Bounding an observable with 2-RDM conditions: 8 electrons in 6 orbitals of the molecule [SeH4] with its Se–H5 bond stretched to 1.70 Å

The molecule H₄Se (SMILES [SeH4]), with its Se–H5 bond stretched from 1.47 to 1.70 Å. Bond lengths in Å: Se–H3, Se–H4 1.66. We keep 8 electrons in 6 localized RHF/def2-SVP orbitals, and freeze the other 30. Filled in the mean field: 1 = sp(Se), 2 = σ(Se–H5), 3 = σ(Se–H3), 4 = σ(Se–H4). Empty: 5 = σ*(Se–H5), 6 = σ*(H3–Se–H4).

H = Σ h_pq E_pq + ½ Σ (pq|rs)(E_pq E_rs − δ_qr E_ps), where E_pq = a_p†a_q + b_p†b_q, and a and b annihilate up and down electrons. Our bounds are for this finite model, defined by these rounded integrals, with h_pq = h_qp, (pq|rs) = (qp|rs) = (rs|pq) and all others zero. Repulsion integrals under 15 were replaced by their mean field. All energies are in millihartree.
h11 = −3049, h22 = −2993, h33 = −2669, h44 = −2669, h55 = −2392, h66 = −2276, h12 = −162, h13 = −109, h14 = −109, h15 = −95, h23 = −103, h24 = −103, h25 = −252, h34 = 202, h35 = −31, h36 = 198, h45 = −31, h46 = −198
(11|11) = 547, (11|22) = 321, (11|33) = 319, (11|44) = 319, (11|55) = 328, (11|66) = 358, (22|22) = 545, (22|33) = 299, (22|44) = 299, (22|55) = 471, (22|66) = 304, (33|33) = 537, (33|44) = 221, (33|55) = 293, (33|66) = 385, (44|44) = 537, (44|55) = 293, (44|66) = 385, (55|55) = 452, (55|66) = 302, (66|66) = 414
(12|12) = 18, (13|13) = 18, (14|14) = 18, (15|15) = 33, (16|16) = 40, (25|25) = 121, (35|35) = 20, (36|36) = 90, (45|45) = 20, (46|46) = 90, (56|56) = 24
(11|25) = 78, (11|34) = −33, (11|36) = −61, (11|46) = 61, (22|12) = 30, (22|15) = 48, (22|25) = −37, (22|34) = −17, (22|35) = 41, (22|36) = −36, (22|45) = 41, (22|46) = 36, (33|13) = 34, (33|14) = −16, (33|16) = −46, (33|23) = 30, (33|25) = 39, (33|26) = −16, (33|35) = −28, (33|36) = 80, (33|46) = 62, (33|56) = −51, (44|13) = −16, (44|14) = 34, (44|16) = 46, (44|24) = 30, (44|25) = 39, (44|26) = 16, (44|36) = −62, (44|45) = −28, (44|46) = −80, (44|56) = 51, (55|12) = 16, (55|15) = 31, (55|25) = −53, (55|35) = 36, (55|36) = −30, (55|45) = 36, (55|46) = 30, (66|25) = 52
(12|15) = 22, (13|16) = −23, (14|16) = 23, (23|25) = 22, (24|25) = 22, (25|35) = −15, (25|36) = −17, (25|45) = −15, (25|46) = 17, (34|36) = 17, (34|46) = −17, (35|36) = −28, (36|56) = −24, (45|46) = 28, (46|56) = −24

We want two-sided bounds on A = m1n6, a charge correlation of sp(Se) and σ*(H3–Se–H4), in the lowest singlet. Which conditions matter for it? The variational 2-RDM (two-electron reduced density matrix) lower bound, or bootstrap, is a semidefinite program. Its unknowns are the one- and two-body moments (expectation values), and it minimizes ⟨H⟩ under conditions that the true state meets. The moments that it finds, the minimizer, need not be those of any state. They can be taken real, and averaged over spin rotations. We start with the sum rules ⟨N⟩ = 8, ⟨E_pq N⟩ = 8⟨E_pq⟩ and ⟨S²⟩ = 0, and with ⟨O†O⟩ ≥ 0 for every O that removes two electrons (the P condition), adds two (Q) or moves one (G). To bound A, we minimize ⟨A⟩ or ⟨−A⟩ instead, with the ceiling ⟨H⟩ ≤ −13630.65, which is just above the energy of the trial state. At each step we try further conditions, going on to larger ones, up to a limit, if none gains much. We shortlist them by their results, and from that list keep the cheapest that narrows the range at least half as much as the best. Tables also give the gain in the energy bound.

For orbital 1, say, α1 = a1†a1, β1 = b1†b1, α1′ = 1 − α1, n1 = E11, m1 = 2 − n1, S1 is its spin, and s1 and d1 project on single and double occupation. A configuration lists the number of electrons in each orbital. We compare with a trial state, here the lowest singlet eigenvector, at −13630.656. Its main configurations, with their weights rounded down, are 222200 95.3%, 202220 1.5%, 222002 0.61%, 220202 0.61%, 212120 0.25%, 211220 0.25%. Numbers are computed in floating point unless they are called proved. Proved bounds are rounded outwards. Unproved energies and gains can be off by 1 in their last digit, as we round them so that they add up. Working uses the printed numbers, an expectation value given without working uses the unrounded moments, and a 0 may be a small number rounded.

The trial state has ⟨A⟩ = 0.0045. Adding λA to H, made Hermitian, would change its energy by λ⟨A⟩ − ½χλ² to second order, with χ = 0.0231 per hartree. So actual states with a small extra energy g can shift ⟨A⟩ by about √(2χg). P, Q and G bound the energy by −13633.312, which is g = 2.662 below the ceiling, and that suggests a range of ±0.0111. Diagonalizing H + λA for all λ shows that actual singlet states within that g shift it by −0.0045 and +0.0181 at most.

Step 1. The range is 0.0000 to 0.0327, a width of 0.0327. We always look at the end that is further from the trial state's value. Here that is the upper end, the minimizer of ⟨−A⟩. We show a few of the moments, rounded, in units of 10⁻⁴. We mostly pick ones that differ a lot from the trial state's, or that A or a test below depends on.
moment | meaning | trial state | minimizer
d6 | σ*(H3–Se–H4) doubly occupied | 154 | 226
m1 | holes in sp(Se) | 37 | 170
m1n6 | holes in sp(Se) times electrons in σ*(H3–Se–H4) | 45 | 327
n5n6 | electrons in σ*(Se–H5) times electrons in σ*(H3–Se–H4) | 81 | 677
S5·S6 | spin correlation of σ*(Se–H5) and σ*(H3–Se–H4) | −36 | −53
E31 | an electron from sp(Se) to σ(Se–H3) | 40 | 92
E61² | a pair from sp(Se) to σ*(H3–Se–H4) | −501 | −1139
Against the trial state, the minimizer changes the terms of H that move no electrons by +17.45. Among the others, it saves most on moving a pair from sp(Se) to σ*(H3–Se–H4) (−2.55), then a pair from σ(Se–H3) to σ*(H3–Se–H4) (−1.80), then a pair from σ(Se–H4) to σ*(H3–Se–H4) (−1.80).
With K = n5 + n6 electrons excited, ⟨K(K − 1)⟩/⟨K⟩ would be 1 for double excitations alone. It is 1.03 in the trial state and 1.88 in the minimizer, whose excitations come in larger bunches.

In the first two steps we search separately for broken equations ⟨[H, E_pq]⟩ = 0, and may reserve a numbered test for one of them, even if other kinds of test promise more. To find the other numbered tests, we scan thousands of simple inequalities at the minimizer, and pick a few that it breaks, favouring short ones with a large estimated gain. For contrast, we sometimes add one that it meets.

(1) An eigenstate's energy doesn't change to first order when σ(Se–H3) is rotated into sp(Se), so ⟨[H, E13]⟩ = 0. We write out the commutator's largest terms, with the moments as plain numbers, and add the others last.
⟨[H, E13]⟩ = ⟨107 m3 − 50 E61E63 − 107 m1 − 132 E32 − 166 E31 − 107 E43 + 182 m3E31 + …⟩ = 107(0.0339) − 50(0.0413) − 107(0.017) − 132(0.0132) − 166(0.0092) − 107(−0.0141) + 182(0.0058) + (−2.01) ≈ −2.97, which is impossible.

(2) X = α5 + α6 − β6 takes integer values, so X(X − 1) ≥ 0.
⟨½X(X − 1)⟩ = ⟨β6 + α5α6 − α5β6 − α6β6⟩ = 253 + 151 − 187 − 226 = −9, which is impossible. The trial state gives 8.7.

Erdahl's T1 condition is ⟨O†O + OO†⟩ ≥ 0 for any sum O of products of three annihilators. The three-body terms cancel. T2 is like T1, but for products of a creator followed by two annihilators. T2′ extends T2 by letting each of its two squares add its own single annihilators, on any of the same orbitals, to O. Three sets in braces give the orbitals for each of O's three factors. Doublet or quartet limits O to that spin. We can ask that a few orbitals have a positive reduced density matrix, with only the electron numbers and spins that the other orbitals can complete. Its higher moments are new unknowns, shared with any other condition on those orbitals. The Brillouin conditions are ⟨[H, E_pq]⟩ = 0, which holds in any eigenstate.
A condition's cost is its number of Lagrange multipliers: one for an equation or inequality, and r(r + 1)/2 for each spin block with r rows, which makes 2034 for P, Q and G.
To search for good orbitals for a type of condition, we estimate the gains of many choices for the end that we look at, solve with up to three of the most promising, and list the best for that end. Other candidates may just take the orbitals of a numbered test. In all we solve with 13 conditions, and list 8.
condition | cost | energy gain | least ⟨A⟩ | greatest ⟨A⟩ | width
(1) alone | 1 | 0.000 | 0.0001 | 0.0313 | 0.0312
(2) alone | 1 | 0.027 | 0.0000 | 0.0325 | 0.0325
Brillouin conditions | 15 | 0.000 | 0.0004 | 0.0293 | 0.0289
T2′ on {6}†{5}{6} | 22 | 0.027 | 0.0000 | 0.0325 | 0.0325
(2) for every choice of orbitals | 30 | 0.027 | 0.0000 | 0.0325 | 0.0325
density matrix of {3,5,6} | 91 | 0.729 | 0.0002 | 0.0268 | 0.0266
quartet T2 on {2,3,4,5,6}†{4,6}{5,6} | 120 | 0.216 | 0.0000 | 0.0314 | 0.0314
T1 on {3,6}{4,6}{1,3,4} | 130 | 0.139 | 0.0000 | 0.0322 | 0.0322
The Brillouin conditions close 0% of the energy gap, and 12% of the range. We keep the Brillouin conditions.

Step 2. We look at the upper end, the minimizer of ⟨−A⟩.
moment | meaning | trial state | minimizer
d6 | σ*(H3–Se–H4) doubly occupied | 154 | 219
n5 | electrons in σ*(Se–H5) | 558 | 789
m1n6 | holes in sp(Se) times electrons in σ*(H3–Se–H4) | 45 | 293
n5n6 | electrons in σ*(Se–H5) times electrons in σ*(H3–Se–H4) | 81 | 649
E61² | a pair from sp(Se) to σ*(H3–Se–H4) | −501 | −1083
⟨K(K − 1)⟩/⟨K⟩ is 1.83, against 1.03 in the trial state.

(3) This tests the amplitude for moving an electron from sp(Se) to σ*(Se–H5) with the T2 operators u = b6†a5a6 and v = b6†a1a6, writing (u,v) for ⟨u†v + vu†⟩.
(u,u) = ⟨α5α6β6′ + α5′α6′β6⟩ = ⟨β6 + α5α6 − α5β6 − α6β6⟩ = 246 + 145 − 180 − 219 = −8, which is already impossible
(v,v) = ⟨α1α6β6′ + α1′α6′β6⟩ = ⟨α6 − α1′α6 + α1′β6 − α6β6⟩ = 246 − 73 + 74 − 219 = 28
(u,v) = ⟨a5†a1α6 − a5†a1β6⟩ = −33 − (−14) = −19
For O = 2u + v, (O,O) = 4(−8) + 28 + 4(−19) = −80, which is impossible. The trial state gives 58.

(4) The spin of σ(Se–H4) can couple to σ*(H3–Se–H4) only while that holds one electron, and S4·S6 is −¾ in a singlet and ¼ in a triplet. So S4·S6 ≤ ¼ s6.
⟨¼ s6 − S4·S6⟩ = ¼(54) − 4 = 9.5, so it holds. The trial state gives 20.8.

(5) X = β5 + β6 − β2′ − α6 takes integer values, so X(X − 1) ≥ 0.
⟨½X(X − 1)⟩ = ⟨β2′ + α6 − β2′β5 + β2′α6 − β2′β6 − β5α6 + β5β6 − α6β6⟩ = 219 + 246 − 218 + 50 − 48 − 180 + 145 − 219 = −5, which is impossible. The trial state gives 7.4.

Braces limit O to some orbitals.
We solve with 14 conditions, and list 8.
condition | cost | energy gain | least ⟨A⟩ | greatest ⟨A⟩ | width
(5) alone | 1 | 0.037 | 0.0004 | 0.0292 | 0.0288
(3) with any coefficients | 3 | 0.040 | 0.0004 | 0.0289 | 0.0285
quartet T2 on {2,5,6} | 45 | 0.039 | 0.0004 | 0.0283 | 0.0279
(5) for every choice of orbitals | 60 | 0.037 | 0.0004 | 0.0292 | 0.0288
density matrix of {4,5,6} | 91 | 0.737 | 0.0009 | 0.0237 | 0.0228
density matrix of {1,5,6} | 91 | 0.149 | 0.0004 | 0.0241 | 0.0237
doublet T2 on {3,4,6}†{6}{3,4,5} | 171 | 0.183 | 0.0005 | 0.0287 | 0.0282
T2′ on {4,5,6}†{6}{4,5} | 192 | 0.097 | 0.0004 | 0.0287 | 0.0283
We keep the density matrix of {4,5,6}.

Step 3. We look at the upper end, the minimizer of ⟨−A⟩.
moment | meaning | trial state | minimizer
d6 | σ*(H3–Se–H4) doubly occupied | 154 | 219
n6 | electrons in σ*(H3–Se–H4) | 375 | 519
m1n6 | holes in sp(Se) times electrons in σ*(H3–Se–H4) | 45 | 237
n5n6 | electrons in σ*(Se–H5) times electrons in σ*(H3–Se–H4) | 81 | 382
E61² | a pair from sp(Se) to σ*(H3–Se–H4) | −501 | −1002
⟨K(K − 1)⟩/⟨K⟩ is 1.45, against 1.03 in the trial state.

(6) This tests the amplitude for moving an electron from sp(Se) to σ*(Se–H5) with the T2 operators u = b1†a1a5, v = b6†a5a6 and w = b6†a1a6.
(u,u) = ⟨α1β1′α5 + α1′β1α5′⟩ = ⟨α1′ − α1′β1′ − α1′α5 + β1′α5⟩ = 62 − 49 − 45 + 41 = 9
(v,v) = ⟨α5α6β6′ + α5′α6′β6⟩ = ⟨β6 + α5α6 − α5β6 − α6β6⟩ = 260 + 79 − 112 − 219 = 8
(w,w) = ⟨α1α6β6′ + α1′α6′β6⟩ = ⟨α6 − α1′α6 + α1′β6 − α6β6⟩ = 260 − 59 + 60 − 219 = 42
(u,v) = ⟨a1†b6†b1a6⟩ = −1
(u,w) = ⟨−a5†b6†b1a6⟩ = −18
(v,w) = ⟨a5†a1α6 − a5†a1β6⟩ = −36 − (−18) = −18
For O = 2u + 2v + w, (O,O) = 4(9) + 4(8) + 42 + 8(−1) + 4(−18) + 4(−18) = −42, which is impossible. The trial state gives 74.

A triangle inequality says that the probabilities of an occupation pattern on three spin orbitals and of its opposite have a nonnegative sum.
We solve with 20 conditions, and list 10. From a long list like this one we also drop some at random, but never the best of all for that end.
condition | cost | energy gain | least ⟨A⟩ | greatest ⟨A⟩ | width
T2 on {1,2}†{6}{1,2} | 46 | 0.000 | 0.0009 | 0.0236 | 0.0227
density matrix of {1,2,6} | 91 | 0.040 | 0.0009 | 0.0215 | 0.0206
density matrix of {1,5,6} | 91 | 0.049 | 0.0009 | 0.0205 | 0.0196
(6) for every choice of orbitals | 120 | 0.000 | 0.0009 | 0.0237 | 0.0228
density matrices of {1,2,5} and {1,2,6} | 182 | 0.087 | 0.0009 | 0.0211 | 0.0202
quartet T1 | 210 | 0.000 | 0.0009 | 0.0237 | 0.0228
all triangle inequalities | 440 | 0.000 | 0.0009 | 0.0237 | 0.0228
density matrix of {2,3,5,6} | 507 | 0.701 | 0.0014 | 0.0180 | 0.0166
T2′ on {1,2,5} | 606 | 0.010 | 0.0009 | 0.0232 | 0.0223
T2 on {1,2,3,5}†{2}{1,3,4,5} | 664 | 0.031 | 0.0009 | 0.0229 | 0.0220
We keep the density matrix of {1,5,6}.

Step 4. We look at the upper end, the minimizer of ⟨−A⟩.
moment | meaning | trial state | minimizer
n6 | electrons in σ*(H3–Se–H4) | 375 | 518
m1n6 | holes in sp(Se) times electrons in σ*(H3–Se–H4) | 45 | 205
n5n6 | electrons in σ*(Se–H5) times electrons in σ*(H3–Se–H4) | 81 | 321
E61² | a pair from sp(Se) to σ*(H3–Se–H4) | −501 | −964
E64² | a pair from σ(Se–H4) to σ*(H3–Se–H4) | −1574 | −1787
⟨K(K − 1)⟩/⟨K⟩ is 1.35, against 1.03 in the trial state.

The stability condition is ⟨[O†, [H, O]]⟩ ≥ 0 for every combination O of the E_pq, which keeps N and S and so can't lower the energy.
We solve with 18 conditions, and list 10.
condition | cost | energy gain | least ⟨A⟩ | greatest ⟨A⟩ | width
doublet T1 on {3,4}{2,4,5,6}{2,4,5,6} | 406 | 0.040 | 0.0010 | 0.0203 | 0.0193
all triangle inequalities | 440 | 0.000 | 0.0009 | 0.0205 | 0.0196
stability condition | 666 | 0.000 | 0.0009 | 0.0205 | 0.0196
T1 on {1,3,4,5,6} | 875 | 0.205 | 0.0010 | 0.0191 | 0.0181
T1 on {2,5}{3,4,5}{1,2,3,4,6} | 925 | 0.086 | 0.0010 | 0.0198 | 0.0188
density matrices of {1,3,4,6} and {2,3,5,6} | 1014 | 0.916 | 0.0015 | 0.0135 | 0.0120
T2 on {3,4,6}†{2,3,5}{2,5,6} | 1074 | 0.160 | 0.0010 | 0.0197 | 0.0187
doublet T1 | 2485 | 0.668 | 0.0015 | 0.0162 | 0.0147
T2 on {2,4,5,6}†{5,6}{2,3,4,5,6} | 2486 | 0.199 | 0.0010 | 0.0191 | 0.0181
all of T1 | 2695 | 0.668 | 0.0015 | 0.0162 | 0.0147
We keep the density matrices of {1,3,4,6} and {2,3,5,6}.

Step 5. We look at the upper end, the minimizer of ⟨−A⟩.
moment | meaning | trial state | minimizer
m1 | holes in sp(Se) | 37 | 82
n6 | electrons in σ*(H3–Se–H4) | 375 | 485
m1n6 | holes in sp(Se) times electrons in σ*(H3–Se–H4) | 45 | 135
E61² | a pair from sp(Se) to σ*(H3–Se–H4) | −501 | −921
E64² | a pair from σ(Se–H4) to σ*(H3–Se–H4) | −1574 | −1690

We solve with 22 conditions, and list 10.
condition | cost | energy gain | least ⟨A⟩ | greatest ⟨A⟩ | width
T1 on {1,2,3} | 37 | 0.000 | 0.0015 | 0.0135 | 0.0120
density matrices of {1,2,3}, {1,2,4} and {1,2,5} | 273 | 0.074 | 0.0015 | 0.0129 | 0.0114
all triangle inequalities | 440 | 0.000 | 0.0015 | 0.0135 | 0.0120
density matrix of {1,2,3,5} | 507 | 0.140 | 0.0016 | 0.0122 | 0.0106
T1 on {1,2,3,4,5} | 875 | 0.034 | 0.0015 | 0.0132 | 0.0117
T1 on {2,5}{1,2,3,4,6}{1,3,4,5,6} | 1411 | 0.064 | 0.0015 | 0.0130 | 0.0115
T2′ on {1,2,4,5,6}†{2}{1,3,4,5} | 1588 | 0.037 | 0.0015 | 0.0130 | 0.0115
all of T1 | 2695 | 0.247 | 0.0018 | 0.0122 | 0.0104
T2′ on {3,4,5,6}†{5,6}{2,3,4,5,6} | 3181 | 0.037 | 0.0015 | 0.0132 | 0.0117
T2′ on {1,2,3,4,5,6}†{2,5}{1,3,4,5,6} | 9486 | 0.375 | 0.0018 | 0.0108 | 0.0090
We keep all of T1.

Step 6. We look at the upper end, the minimizer of ⟨−A⟩.
moment | meaning | trial state | minimizer
m1 | holes in sp(Se) | 37 | 75
n6 | electrons in σ*(H3–Se–H4) | 375 | 463
m1n6 | holes in sp(Se) times electrons in σ*(H3–Se–H4) | 45 | 122
E61² | a pair from sp(Se) to σ*(H3–Se–H4) | −501 | −869
E64² | a pair from σ(Se–H4) to σ*(H3–Se–H4) | −1574 | −1673

We solve with 14 conditions, and list 8.
condition | cost | energy gain | least ⟨A⟩ | greatest ⟨A⟩ | width
density matrices of {1,2,3} and {1,2,5} | 182 | 0.071 | 0.0019 | 0.0117 | 0.0098
quartet T2 on {1,2,3,5} | 300 | 0.005 | 0.0018 | 0.0121 | 0.0103
density matrices of {1,2,3}, {1,2,4}, {1,2,5} and {1,2,6} | 364 | 0.078 | 0.0019 | 0.0115 | 0.0096
T1 on {1,2,3,4,5} | 875 | 0.000 | 0.0018 | 0.0122 | 0.0104
T2′ on {1,2,3,5}†{1,2,5}{2,3,5} | 2380 | 0.017 | 0.0018 | 0.0120 | 0.0102
quartet T2 | 4095 | 0.398 | 0.0026 | 0.0091 | 0.0065
T2 on {1,2,3,4,5}†{1,2,5}{1,2,3,4} | 6085 | 0.112 | 0.0020 | 0.0114 | 0.0094
T2′ on {2,3,4,5,6} | 10455 | 0.194 | 0.0021 | 0.0105 | 0.0084
We keep quartet T2.

For comparison, we add whole conditions to P, Q and G in place of ours.
condition | cost | energy gap | width | width with the Brillouin conditions too
all of T1 | 2695 | 1.401 | 0.0215 | 0.0185
all of T2′ | 30201 | 0.028 | 0.0026 | 0.0020

For the conditions that we kept, the Lagrange multipliers write A and −A as constants plus terms with nonnegative expectation values (sum-of-squares certificates, too long to print). Rounding them and the trial state, checking in exact arithmetic and rounding the result outwards proves 0.0025 ≤ ⟨A⟩ ≤ 0.0092.